Two-sided Dirac bounds for a muon bound to a hollow Sn nucleus

In the continuum in three dimensions (ħ = c = 1, unit mass), the radial Dirac equations are G′ + κG/r = (1 + E − V)F and F′ − κF/r = (1 − E + V)G, with V = −0.365/2.5 for r < 2.5 and −0.365/r beyond. This models a fixed nucleus with Z = 50, with rounded parameters and no other forces, and mc² is taken as 105.7 MeV. Bound the lowest level above −1 for κ = −1 (1s1/2), κ = −2 (2p3/2) and κ = 1 (2p1/2). Errors are relative to the binding energy 1 − E.

Bounds are rounded outwards (lower ones down, upper ones up). Errors come from the printed numbers.

Eliminating F shows that Q = ∫[(G′ + κG/r)²/(1 + E − V) + (1 − E + V)G²] dr vanishes on an eigenfunction. Its denominator is positive for E > −1, as V ≤ 0. Completing the square with any guess y(r) for −F/G gives Q ≥ ∫(1 + y²)(L − E)G² dr, where L = V + (1 − y² + y′ − 2κy/r)/(1 + y²). So E ≥ inf L. Since Q falls as E rises, any G with Q < 0 at a trial energy under 1 puts a level below it (Talman's minimax). Averages are taken in G². From a simple start, and with coefficients from convex optimization, each step adds the term that does best and can be rounded and proved in interval arithmetic, with near ties going to the shorter formula. A few of the others, picked by rank, are compared with it, using unrounded and uncertified optima. The tables give L at a few radii, the lower bound's error, and the time to round and prove it. Errors are measured from the middle of a validated node count's interval.

Take κ = −1 (1s1/2). As V ≥ −0.365/r, E ≥ √(1 − 0.365²) ≥ 0.9310 (42%).
1. With y = 0.18, L = V + (0.9676 + 0.36/r)/1.0324 ≥ 0.9307, tightest at r ≈ 2.5.
2. Adding r/√(4 + r²) removes 61% of the error. That gain would be 99% as large with r/(25 + r²) and 14% with e^(−2r). The constant drops out. With y = 0.168r/√(4 + r²), y′ + 2y/r = 0.336(6 + r²)/(4 + r²)^(3/2) and L ≥ 0.9433, tightest at r ≈ 2.5 and 10.
A node count gives 0.9512780 < E < 0.9512781.
step | L(1) | L(2.7) | L(5.1) | L(8.5) | L(10) | error | time
1 | 1.1399 | 0.9312 | 0.9340 | 0.9353 | 0.9356 | 42% | 40 ms
2 | 1.0520 | 0.9446 | 0.9445 | 0.9434 | 0.9434 | 16% | 80 ms
G = r e^(−0.25r) has ⟨V⟩ ≈ −0.078027 and ⟨0.25²/(1.9528 − V)⟩ ≈ 0.030787, whose sum is below −0.0472, so E ≤ 0.9528 (3.1%). G = r e^(−0.334√(r² + 16)) has ⟨V⟩ ≈ −0.08069864 and ⟨(0.334r/√(16 + r²))²/(1.951356 − V)⟩ ≈ 0.03205374, whose sum is below −0.048644, so E ≤ 0.951356 (0.16%). The Schrödinger equation gives about 0.951582, rest mass included, which these bounds exclude even without the node count.

Take κ = −2 (2p3/2). As V ≥ −0.365/r, E ≥ √(1 − (0.365/2)²) ≥ 0.98320 (0.66%).
1. With y = 0.09203, y′ + 4y/r = 0.36812/r and L ≥ 0.9832, tightest at r = ∞.
A node count gives 0.98331037 < E < 0.98331038.
step | L(4) | L(7.6) | L(13) | L(20) | L(30) | error | time
1 | 0.98321 | 0.98321 | 0.98321 | 0.98320 | 0.98320 | 0.66% | 10 ms
G = r² e^(−0.18r) has ⟨V⟩ ≈ −0.032750123 and ⟨0.18²/(1.983322 − V)⟩ ≈ 0.016072117, whose sum is below −0.016678, so E ≤ 0.983322 (0.070%). G = r² e^(−0.185√(r² + 2.25)) has ⟨V⟩ ≈ −0.033275624 and ⟨(0.185r/√(2.25 + r²))²/(1.983313 − V)⟩ ≈ 0.016588586, whose sum is below −0.016687, so E ≤ 0.983313 (0.016%).

Take κ = 1 (2p1/2).
1. With y = −1.4/r + 0.089, y′ − 2y/r = 4.2/r² − 0.178/r and L ≥ 0.98237, tightest at r ≈ 12.
2. Adding r/(25 + r²) removes 60% of the error. That gain would be 91% as large with r/√(100 + r²). With y = −1.38/r + 0.093 − 0.096r/(25 + r²), y′ − 2y/r = 4.14/r² − 0.186/r + 0.096(25 + 3r²)/(25 + r²)² and L ≥ 0.98268, tightest at r ≈ 2.5 and 8.4.
3. Adding r e^(−2r) removes 34% of the error. That gain would be 47% as large with e^(−2r). With y = −1.394/r + 0.0927 − 0.082r/(25 + r²) − 0.523r e^(−2r), y′ − 2y/r = 4.182/r² − 0.1854/r + 0.082(25 + 3r²)/(25 + r²)² + 0.523(1 + 2r)e^(−2r) and L ≥ 0.98275, tightest at r ≈ 0.57, 2.5 and 8.0.
A node count gives 0.98288761 < E < 0.98288762.
step | L(3) | L(7.2) | L(12) | L(19) | L(30) | error | time
1 | 0.98516 | 0.98299 | 0.98238 | 0.98259 | 0.98299 | 3.0% | 0.1 s
2 | 0.98382 | 0.98270 | 0.98270 | 0.98269 | 0.98270 | 1.2% | 0.3 s
3 | 0.98482 | 0.98276 | 0.98276 | 0.98276 | 0.98277 | 0.80% | 0.4 s
G = r² e^(−0.19r) has ⟨V⟩ ≈ −0.03454822 and ⟨(3/r − 0.19)²/(1.9829 − V)⟩ ≈ 0.01744761, whose sum is below −0.0171, so E ≤ 0.9829 (0.072%). G = r² e^(−0.19√(r² + 1.44)) has ⟨V⟩ ≈ −0.034283976 and ⟨(3/r − 0.19r/√(1.44 + r²))²/(1.9828953 − V)⟩ ≈ 0.017179210, whose sum is below −0.0171047, so E ≤ 0.9828953 (0.045%).

Without the node counts, the best bounds above put E(−2) − E(−1) between 3.36 and 4.23 MeV, and E(1) − E(−2) between −0.060 and −0.032 MeV, which fixes the sign of this spin–orbit splitting.